The scattering parameter of the potential 1/(1 + r²)⁴ in two dimensions, |m| = 1, bounded by its Born series

In the continuum in two dimensions, H = −∇² + g v(r) (ħ = 1, mass ½), with v(r) = 1/(1 + r²)⁴. At zero energy and |m| = 1 the radial function R approaches r − a/r. How tightly do N Born terms confine a at g = 60 and g = −12, and what changes with |m| = 2?

Bounds are rounded outwards (lower ones down, upper ones up), as is the limit on the eigenvalues x, but coefficients in formulas go to the nearest. Percentages, except shares of μ, come from the printed numbers.

In the Born series a = m₀g − m₁g² + m₂g³ − …, each order inserts v and the zero-energy Green function min(r, s)/(2 max(r, s)) once more. Piecewise Taylor polynomials enclose these nested integrals in 0.9 s:

m₀ = ∫ r³ v dr/2 = 1/24 ≈ 0.04166667
m₁ ≈ 0.001388889, m₂ ≈ 0.00006097057, m₃ ≈ 2.807402×10⁻⁶, m₄ ≈ 1.307483×10⁻⁷, m₅ ≈ 6.107696×10⁻⁹, m₆ ≈ 2.855490×10⁻¹⁰

These are moments of a positive measure μ on the eigenvalues x of the Birman–Schwinger kernel K = √v (−∇²)⁻¹ √v, and a = ∫ g dμ/(1 + gx). Here Tr K = 1/12 ≈ 0.083333 and Tr K² ≈ 0.0024306, which exceeds each x², so 0 < x < 1/20. For g > −20, Jensen's inequality for dμ shows that 0.0416667g/(1 + 0.0333333g) is below a for repulsion and above it for attraction. For x dμ it gives a ≤ 0.0416667g − 0.00138889g²/(1 + 0.0438988g). For (1 − 20x)dμ, whose mean is (m₁ − 20m₂)/(m₀ − 20m₁) ≈ 0.0122024, it gives a ≥ 0.0183727g/(1 + 0.0122024g) + 0.0232940g/(1 + g/20). With m₀m₂ − m₁² ≈ 6.1143×10⁻⁷, m₀m₃ − m₁m₂ ≈ 3.2294×10⁻⁸ and m₁m₃ − m₂² ≈ 1.8176×10⁻¹⁰, the two-point Gauss rule sharpens the first formula to (0.0416667g + 0.000811815g²)/(1 + 0.0528169g + 0.000297270g²). Decimals are shown rounded, while these formulas, the Born sums and the bounds use unrounded ones. The tables use such rules for N moments, fixing nodes at the ends of the range as needed (Radau, Lobatto), and gaps are relative to a as found by direct integration.

At g = 60 the series diverges, its radius being below m₀/m₁ ≈ 30.00:
N | Born sum | lower | upper | gap
1 | 2.500 | 0.62 | 2.50 | 180%
2 | −2.500 | 0.83 | 1.26 | 41%
3 | 10.67 | 0.985 | 1.125 | 13%
4 | −25.71 | 1.034 | 1.081 | 4.5%
5 | 75.96 | 1.0396 | 1.0492 | 0.92%
6 | −209.0 | 1.04675 | 1.0485 | 0.17%
7 | 590.3 | 1.04683 | 1.047023 | 0.018%
Direct integration (uncertified) gives 1.046995, so the upper bound has 72% of the slack at N = 4.

At g = −12 the sector has no bound state, since 12 < 20:
N | Born sum | lower | upper | gap
1 | −0.5000 | −1.250 | −0.500 | 80%
2 | −0.7000 | −1.001 | −0.833 | 18%
3 | −0.8054 | −0.958 | −0.922 | 3.8%
4 | −0.8636 | −0.9445 | −0.93666 | 0.84%
5 | −0.8961 | −0.93866 | −0.937606 | 0.11%
6 | −0.9143 | −0.937728 | −0.9376582 | 0.0074%
Direct integration (uncertified) gives −0.9376600, so the four-term sum misses by 7.9% and the Gauss rule by 0.11%.

With |m| = 2, R approaches r² − a/r²:
m₀ = ∫ r⁵ v dr/4 = 1/24 ≈ 0.04166667
m₁ ≈ 0.0001736111, m₂ ≈ 2.066799×10⁻⁶, m₃ ≈ 3.014082×10⁻⁸
Now Tr K = 1/24 ≈ 0.041667 and Tr K² ≈ 0.00034722, so 0 < x < 1/53. For g > −53, 0.0362577g/(1 + 0.00197352g) + 0.00540896g/(1 + g/53) ≤ a ≤ 0.0416667g − 0.000173611g²/(1 + 0.0119048g). At g = 60 that is 2.097 ≤ a ≤ 2.136, around the integrated 2.1178, a gap of 1.8% instead of 13%. The Gauss rule (0.0416667g + 0.000494124g²)/(1 + 0.0160256g + 0.0000171703g²) gives a ≥ 2.1147. Numerically, the largest x is 1/61.58 instead of 1/21.38, and its share of μ 16% instead of 65%.

Where the rounded working above lands on a short decimal, the bound is taken one unit further out, to allow for the digits not shown.